Quantum bond vibrations in a C₁₀H₈⁺ skeleton with two five-membered rings

In a Su–Schrieffer–Heeger model without Coulomb terms, 9 π electrons in all, each of spin ½, move on 10 carbon atoms, bonded along 1–2–3–4–5–6–7–3, 4–10–9–8–5. The one-electron matrix h has −t on each of the 11 bonds, and each t is the coordinate of its own untruncated oscillator, with the potential (t − 1)²/κ and the quantum ω. In units of an unstrained bond's hopping, κ = 0.8 and ω = 0.1. Enclose the ground energy E, counted from the free oscillators' zero-point energy.

Bounds are rounded outwards (lower ones down, upper ones up), and both terms of a bond's energy are rounded so as to lower it. The tables' gaps come from the printed numbers.

At t = 1, det(x + h) = x(x⁹ − 11x⁷ + 40x⁵ − 4x⁴ − 57x³ + 14x² + 26x − 10). The occupied Hückel levels are −2.408, −1.621, −1.216, −0.778, −0.463, the last singly, which before rounding give −12.510. A Lewis structure that doubles 1–2, 3–7, 4–10, 5–6, at t = 1.8, gives E ≤ −4·2.8 = −11.2.

At any geometry the electrons' energy is at least −tr|X| − μ, with X = h − μ, and tr|X| ≤ tr(A + XA⁻¹X)/2 for every matrix A > 0. That is quadratic in the t's, so H lies above a set of softened harmonic oscillators. For μ = 0 and a diagonal A, each atom adds −A/2. A bond gains −ct², with c the mean of 1/A on its two atoms, and its ground energy is −c/(1 − κc) + (ω/2)(√(1 − κc) − 1).
A = 2.3, as in McClelland's bound, gives E ≥ −10·1.15 − 11(0.6667 + 0.0097) = −18.9404. Better, take A = 1.7 on the one atom with one bond, 2.2 on the six atoms with two bonds and 2.6 on the three atoms with three bonds:
one bond of type 1–2: c = 195/374, 1 − κc = 109/187, energy −0.8945 − 0.0119
three bonds of type 2–2: c = 5/11, 1 − κc = 7/11, energy −0.7143 − 0.0102
five bonds of type 2–3: c = 60/143, 1 − κc = 95/143, energy −0.6316 − 0.0093
two bonds of type 3–3: c = 5/13, 1 − κc = 9/13, energy −0.5556 − 0.0084
So E ≥ −(1·1.7 + 6·2.2 + 3·2.6)/2 − 1·0.9064 − 3·0.7245 − 5·0.6409 − 2·0.564 = −18.7624.

From above, relaxing the bonds to t = 1 + κp, with p the bond order, moves the levels to −3.42, −2.39, −1.86, −1.29, −0.58, at an elastic cost of 3.010. From the unrounded levels, that determinant gives E ≤ −15.497, and mixing in states with one phonon and one electron–hole pair gives E ≤ −15.553 (30 ms). The tables give upper minus lower bound relative to the upper bound's gain over Hückel, here 3.043. The choice A = |X|, with μ at the Fermi level, makes the inequality exact at one geometry, but here μ lies on the half-filled level, so |X| is singular. The first two rows are worked above, and the last bound is a separate certificate with a full matrix A.
A | E ≥ | gap
a number | −18.9404 | 111%
by number of bonds | −18.7624 | 105%
optimized (40 ms) | −15.969 | 14%

The optimized A leaves frequencies of 0.15, 0.27, 0.30, 0.39, 0.55, 0.59, 0.65, 0.71, 0.74, 0.78, 0.81 times ω. Against the determinant it loses 0.472, 46% of that in the potential's minimum and 54% in zero-point energy, while the phonon admixture gains 0.056. Uncertified:
bonds | relaxed t | mean t in the lower bound
1–2 | 1.71 | 1.70
2–3 | 1.34 | 1.35
3–4 | 1.41 | 1.40
3–7 | 1.42 | 1.41
4–5 | 1.23 | 1.24
4–10 | 1.52 | 1.49
5–6 | 1.46 | 1.44
5–8 | 1.45 | 1.45
6–7 | 1.51 | 1.51
8–9 | 1.51 | 1.49
9–10 | 1.43 | 1.44

one change | range of relaxed t | E ≥, optimized A | E ≤ | gap
ω = 0.03 | as above | −15.786 | −15.515 | 9.0%
ω = 0.3 | as above | −16.422 | −15.641 | 25%
ω = 0.5 | as above | −16.810 | −15.711 | 34%
ω = 1 | as above | −17.652 | −15.844 | 54%
κ = 0.1 | 1.03 to 1.08 | −12.988 | −12.890 | 26%
κ = 0.2 | 1.07 to 1.17 | −13.421 | −13.270 | 20%
κ = 0.3 | 1.10 to 1.26 | −13.848 | −13.650 | 17%
κ = 1.2 | 1.29 to 2.08 | −17.707 | −17.081 | 14%
κ = 1.5 | 1.29 to 2.36 | −19.042 | −18.249 | 14%